Closed-form bounds for a C₂₁H₁₅ radical with four hexagons in the Hubbard model

The molecule is C₂₁H₁₅, with the SMILES C=CC(=C)c1ccc2c(c1)cc1c3c(cccc32)C=C[CH]1. Its 21 carbons, numbered in that order, have one π orbital each, and the 24 bonds are 1–2–3–4, 5–6–7–8–9–10, 11–12–…–18, 19–20–21, 3–5, 5–10, 8–18, 9–11, 12–21, 13–18 and 14–19. The Hamiltonian is H = −t Σ hᵢⱼ + U Σ nᵢ↑nᵢ↓, where hᵢⱼ = Σσ (c†ᵢσ cⱼσ + h.c.) hops along a bond. Here t = 1 and U = 3, so energies are in units of t.

We bracket E₀, the lowest energy of this finite lattice model with 21 π electrons, from the bond graph and its spectrum. Working figures are rounded, while bounds come from interval arithmetic.

Bounds are rounded outwards (lower ones down, upper ones up), and working figures to the nearest. Gaps and percentages come from the printed bounds.

The graph is bipartite, with the 11 atoms 1, 3, 6, 8, 10, 11, 13, 15, 17, 19 and 21 on one sublattice and 10 on the other, so by Lieb's theorem the ground state has spin 1/2. Its adjacency matrix A has one zero eigenvalue, and the others are ±x, where y = x² solves y¹⁰ − 24y⁹ + 241y⁸ − … + 146 = 0. So x = 2.5330, 2.2007, 1.8478, 1.7524, 1.3844, 1.2185, 1 (twice), 0.7654 and 0.5185. Dropping the repulsion gives E₀ ≥ −2Σx ≥ −28.442.

At half filling the repulsion equals 1.5Σ(nᵢ − 1)². Give each atom all of its repulsion and half of each hop. Its d neighbours act as one orbital with hopping √d/2, so that star's lowest energy is 0.75 − √(0.5625 + d). With two of degree 1, 11 of degree 2 and eight of degree 3, E₀ ≥ −2×0.5000 − 11×0.8508 − 8×1.1375 = −19.4588.

Langer and Mattis's bound splits H − 15.75 by spin, into two copies of Tσ + 0.75Σsᵢ(nᵢσ − ½), where Tσ is one spin's hopping and sᵢ = 2nᵢ,−σ − 1 = ±1 is conserved. With s the diagonal matrix of those signs, each is at least −½tr√(A² + 0.5625 − 0.75(As + sA)). Changing sign on one sublattice reverses only the last term, so by concavity it can be dropped:
E₀ ≥ 15.75 − tr√(A² + 0.5625) ≈ 15.75 − 2(2.6417 + 2.3250 + 1.9942 + 1.9061 + 1.5745 + 1.4308 + 2×1.2500 + 1.0716 + 0.9118) − 0.75 = −17.7114, and the certified bound is E₀ ≥ −17.712.

Counting closed walks avoids the eigenvalues. From tr A² = 48, Jensen's inequality gives E₀ ≥ 15.75 − 21√(16/7 + 0.5625) ≥ −19.691. The graph has 24 bonds, 35 two-bond paths, 51 three-bond paths, eight three-armed stars and four 6-cycles, so tr A⁴ = 2×24 + 4×35 = 188 and tr A⁶ = 2×24 + 12×35 + 6×51 + 12×8 + 12×4 = 918. The Gauss rule with these moments of y = x² has nodes at the roots of 822y² − 5127y + 4360, 1.016 and 5.221, with weights 14.659 and 6.341. It can only overestimate √(y + 0.5625), whose fourth derivative is negative, so E₀ ≥ −17.917, which recovers 90% of the 1.979 that Jensen lost.

For upper bounds, let the two spins fill the negative levels of −A with opposite staggered potentials ±Δ. At Δ = 0.9, with ω = √(x² + Δ²), each eigenvalue ±x contributes −x²/ω to the hopping energy and Δ/ω to the total staggered moment.

x | eigenvalues | ω | x²/ω | Δ/ω
2.5330 | 2 | 2.688 | 2.387 | 0.335
2.2007 | 2 | 2.378 | 2.037 | 0.378
1.8478 | 2 | 2.055 | 1.661 | 0.438
1.7524 | 2 | 1.970 | 1.559 | 0.457
1.3844 | 2 | 1.651 | 1.161 | 0.545
1.2185 | 2 | 1.515 | 0.980 | 0.594
1.0000 | 4 | 1.345 | 0.743 | 0.669
0.7654 | 2 | 1.181 | 0.496 | 0.762
0.5185 | 2 | 1.039 | 0.259 | 0.866
0.0000 | 1 | 0.900 | 0.000 | 1.000

The hopping energy is −24.052, and the moment per atom is m = 0.5917. Each atom's double occupancy is (1 − mᵢ²)/4, and uneven moments only lower the total, so this spin-density wave's repulsion is at most 15.75(1 − m²) ≈ 10.236, and E₀ ≤ −13.816. A self-consistent unrestricted determinant reaches −13.914, with |n↑ − n↓| = 0.80 (4), 0.77 (1), 0.64 (11), 0.62 (2, 10), 0.60 (15, 19, 21), 0.59 (6, 7, 17), 0.57 (20), 0.56 (16), 0.53 (3), 0.49 (5), 0.48 (8), 0.47 (18) and 0.46 (9, 12, 13, 14) on the atoms in brackets.

A product of singlets puts the six-electron ground state on the hexagons {5, 6, 7, 8, 9, 10} and {12, 13, 14, 19, 20, 21} (at most −4.4333 each) and the two-electron one on 1–2, 3–4, 15–16 and 17–18 (1.5 − √6.25 = −1.0000 each), and leaves one electron on atom 11. The other eight bonds average to zero, so E₀ ≤ −12.866.

With the unrestricted determinant, −17.712 ≤ E₀ ≤ −13.914, a gap of 27% of that state's binding energy from separate atoms. Redoing the closed-form constructions at other U gives:

U | E₀ ≥ | ≤ spin-density wave | ≤ product of singlets | gap to the best of these
0.5 | −26.077 | −25.822 | −21.612 | 0.99%
1 | −23.976 | −23.211 | −19.448 | 3.3%
2 | −20.470 | −18.066 | −15.763 | 13%
4 | −15.515 | −10.975 | −10.651 | 41%
8 | −10.075 | −5.854 | −5.984 | 68%
16 | −5.680 | −2.981 | −3.105 | 83%